Moment hierarchy for the spin-1/2 Heisenberg model on the simplex-decorated hyperhoneycomb lattice, J = (1, 0.6, 0.3, 1)

Spins 1/2 sit on the infinite hyperhoneycomb lattice with every site replaced by a fully connected group of sites, one for each of its bonds. Its 3D cell has twelve sites (A1 to A8, B1 to B4), and B4(0,0,−1) is B4 shifted by (0,0,−1) cells. Each cell's 18 bonds form four symmetry classes:
class 1, J₁ = 1: A1–B1, A2–B2, A3–B1, A4–B3, A5–B3, A6–B4, A7–B2, A8–B4 (making three-site paths)
class 2, J₂ = 0.6: A1–A3, A2–A7, A4–A5, A6–A8 (making dimers)
class 3, J₃ = 0.3: B1–B3, B2–B4(0,0,−1) (making dimers)
class 4, J₄ = 1: A1–A2, A3–A7(0,1,0), A4–A6, A5–A8(−1,0,0) (making dimers)
H = Σ J Sᵢ·Sⱼ counts each bond once, with ħ = 1. Bound the ground-state energy per site, e.

Bounds and proved ranges are rounded outwards (lower ends down, upper ends up), and a tiny safety margin can shift even round values. Gaps and percentages come from the printed numbers.

Let c₁, c₂, c₃, c₄ be the means of ⟨S·S⟩ over each class. Then e = (2/3)c₁ + 0.2 c₂ + 0.05 c₃ + (1/3)c₄. Squares give a first bound. Their four-spin terms cancel by S×S = iS, and an unbonded pair is given its extreme S·S.
Let S be A1's spin, and L₁ the spin of B1, L₂ the spin of A3 and L₄ the spin of A2. For U = −1.9 S − 0.5 L₁ − 0.2 L₂ − 0.5 L₄ + iS×(L₁ + 0.4 L₂ + L₄) and V = 1 + S·(L₁ + 0.4 L₂ + L₄),
  0 ≤ U†·U + V² = 3.7075 + 5.7 S·L₁ + 2.76 S·L₂ + 5.7 S·L₄ + L₁² + 0.8 L₁·L₂ + 2L₁·L₄ + 0.16 L₂² + 0.8 L₂·L₄ + L₄².
On average S·L₁ = c₁, S·L₂ = c₂, S·L₄ = c₄, L₁² = 0.75, L₁·L₂ = c₁, L₁·L₄ ≤ 0.25, L₂² = 0.75, L₂·L₄ ≤ 0.25 and L₄² = 0.75, so 6.5 c₁ + 2.76 c₂ + 5.7 c₄ ≥ −6.0275.
Let S be B1's spin, and L₁ the sum over A1, A3 and L₃ the spin of B3. For U = −2S − 0.5 L₁ − 0.2 L₃ + iS×(L₁ + 0.4 L₃) and V = 1 + S·(L₁ + 0.4 L₃),
  0 ≤ U†·U + V² = 4 + 6S·L₁ + 2.88 S·L₃ + L₁² + 0.8 L₁·L₃ + 0.16 L₃².
On average S·L₁ = 2c₁, S·L₃ = c₃, L₁² = 1.5 + 2c₂, L₁·L₃ ≤ 0.5 and L₃² = 0.75, so 12c₁ + 2c₂ + 2.88 c₃ ≥ −6.02.
Multiplying by 0.05848 and 0.02388 and adding gives e ≥ −0.49625 + R, with the remainder R = −0.00002 c₁ − 0.00917 c₂ − 0.01878 c₃ − 0.000003 c₄ (rounded away from zero). Since c₁ ≤ 1/4, c₂ ≤ 1/4, c₃ ≤ 1/4 and c₄ ≤ 1/4, R ≥ −0.007. So e ≥ −0.5033.

Any state bounds e from above. These repeat a unit along the given cell vectors, perhaps with commuting or disjoint gates on top, so that interval arithmetic can evaluate them on the infinite lattice.
optimized unit | repeated by | e ≤
twelve unentangled spins | (1,0,0) (0,1,0) (0,0,1) | −0.2152
twelve spins with 18 commuting gates exp(−iθSᶻSᶻ), one a bond, in local axes | (1,0,0) (0,1,0) (0,0,1) | −0.3812
two 12-site clusters | (1,1,0) (1,0,−1) (1,−1,0) | −0.3973
two 12-site clusters joined by two 4-site gates | (1,1,0) (1,0,−1) (1,−1,0) | −0.4110

The matrix ⟨P†Q⟩ over any list of operators is positive semidefinite in every state. A ground state averaged over symmetries keeps its energy, so entries can be equated under translations and 16 point operations, and many vanish or coincide by spin symmetries and time reversal. Optimizing over the remaining entries, or moments, is a semidefinite program, whose dual certificate is verified in interval arithmetic. Lists are centred on A1 and B1, with 1 included, and reach is the sum of an operator's sites' distances from the centre, in bonds. For example, with A1, B1, A3 as sites 0 to 2, the matrix's real part, summed over components, includes
P \ Q | S₀ | S₁ | S₂ | iS₀×S₁ | iS₀×S₂
S₀ | 3/4 | c₁ | c₂ | −c₁ | −c₂
S₁ | c₁ | 3/4 | c₁ | c₁ | 0
S₂ | c₂ | c₁ | 3/4 | 0 | c₂
iS₀×S₁ | −c₁ | c₁ | 0 | 3/8 − (1/2)c₁ | (1/2)c₁
iS₀×S₂ | −c₂ | 0 | c₂ | (1/2)c₁ | 3/8 − (1/2)c₂

rung | operators added (how many at each centre) | moments | e ≥ | relative gap to −0.4110 | uncertified c₁, c₂, c₃, c₄ | seconds
1 | Sᵢ to reach 1 (4+4) | 7 | −0.6459 | 57% | −0.62, 0.29, −0.75, −0.75 | <0.1
2 | Sᵢ to reach 6 (50+50) | 183 | −0.6459 | 57% | −0.62, 0.29, −0.75, −0.75 | <0.1
3 | Sᵢ·Sⱼ on bonds to reach 8 (27+27) | 282 | −0.5144 | 25% | −0.46, 0.17, −0.45, −0.66 | <0.1
4 | Sᵢ×Sⱼ on bonds to reach 8 (27+27) | 466 | −0.4316 | 5.0% | −0.39, 0.05, −0.28, −0.51 | 0.2
5 | rank-2 SᵢSⱼ on bonds to reach 8 (27+27) | 466 | −0.4316 | 5.0% | −0.39, 0.05, −0.28, −0.51 | 0.2
6 | products of spins two steps apart to reach 4 (42+42) | 878 | −0.4277 | 4.1% | −0.38, 0.08, −0.26, −0.53 | 0.6
7 | three-spin products to reach 4 (36+36) | 1366 | −0.4246 | 3.3% | −0.39, 0.10, −0.24, −0.53 | 2
8 | Sᵢ to reach 8 (106+106); Sᵢ·Sⱼ on bonds to reach 9 (39+39); Sᵢ×Sⱼ on bonds to reach 12 (63+63); rank-2 SᵢSⱼ on bonds to reach 9 (39+39); products of spins two steps apart to reach 7 (84+84); three-spin products to reach 8 (80+80) | 4479 | −0.4227 | 2.8% | −0.39, 0.10, −0.22, −0.52 | 40
Rank 2 is the symmetric traceless part of the tensor product, and pairs two steps apart get all three products. Three-spin products live on connected triples, as Sᵢ(Sⱼ·Sₖ) and Sᵢ·(Sⱼ×Sₖ). The levels of a two-arm star require c₁ + c₄ ≥ −1, but rungs 1, 2 and 3 have −1.37, −1.37 and −1.12. Rung 4 has −0.90.

Starting from rung 7's −0.4246, each group of operators is either dropped or extended by one shell, and the extensions' gains were used to choose rung 8:
operators | e ≥ if dropped | next reach (how many) | moments | e ≥ if extended
Sᵢ | −0.4271 | 7 (74+74) | 1651 | −0.4244
Sᵢ·Sⱼ on bonds | −0.4246 | 9 (39+39) | 1467 | −0.4246
Sᵢ×Sⱼ on bonds | −0.4281 | 9 (39+39) | 1566 | −0.4240
rank-2 SᵢSⱼ on bonds | −0.4246 | 9 (39+39) | 1667 | −0.4246
products of spins two steps apart | −0.4252 | 5 (48+48) | 1426 | −0.4245
three-spin products | −0.4277 | 5 (40+40) | 1482 | −0.4244
Dropping Sᵢ×Sⱼ on bonds costs most, 0.0035 or 26% of that rung's gap. Of the extensions that were run, that of Sᵢ×Sⱼ on bonds gains most, 0.0006 or 4.4% of that rung's gap. Adding Sᵢ·Sⱼ on bonds gained 0.1315 at first, but none of that is lost by dropping them now.

Rung 8 raises the −0.5033 worked out above to −0.4227, with a separate certificate that isn't printed. So −0.4227 ≤ e ≤ −0.4110, which is 0.1958 to 0.2075 below the unentangled state's −0.2152. Diagonalizing 12 sites with periods (1,0,0) (0,1,0) (0,0,1) gives an uncertified −0.4335, which the lower bound rules out for the infinite lattice. Minimizing and maximizing a mean under rung 7 and e ≤ −0.4110 bounds it too.
symmetry-averaged mean | rung 8, uncertified | best trial state | proved range
c₁ | −0.386 | −0.391 | −0.464 to −0.279
c₂ | 0.104 | 0.113 | −0.053 to 0.212
c₃ | −0.220 | −0.069 | not run
c₄ | −0.525 | −0.508 | −0.628 to −0.402
S·S on A1–A7 (2 steps) | −0.081 | not run | −0.212 to 0.041
S·S on A1–B2 (2 steps) | 0.180 | not run | 0.099 to 0.223
S·S on A1–A3(0,−1,0) (3 steps) | 0.064 | not run | −0.108 to 0.204
S·S on A1–B4(0,0,−1) (3 steps) | −0.120 | not run | not run
S·S on A1–B1(0,−1,0) (4 steps) | −0.113 | not run | not run

At other values of J₂, rung 7 and a state with commuting gates, its repeating unit and angles chosen afresh for each row, give these bounds, beside the rung's uncertified means:
J₂ | e ≥ | e ≤ | relative gap | c₁ | c₂ | c₃ | c₄ | S·S on A1–A7
0 | −0.4553 | −0.4121 | 10% | −0.43 | 0.19 | −0.20 | −0.47 | −0.17
0.2 | −0.4434 | −0.4007 | 11% | −0.42 | 0.17 | −0.21 | −0.48 | −0.15
0.4 | −0.4329 | −0.3904 | 11% | −0.41 | 0.14 | −0.22 | −0.51 | −0.12
0.8 | −0.4193 | −0.3759 | 12% | −0.36 | 0.05 | −0.26 | −0.54 | −0.04
1 | −0.4183 | −0.3749 | 12% | −0.32 | −0.03 | −0.30 | −0.55 | 0.01
1.4 | −0.4438 | −0.3881 | 14% | −0.14 | −0.39 | −0.56 | −0.42 | 0.15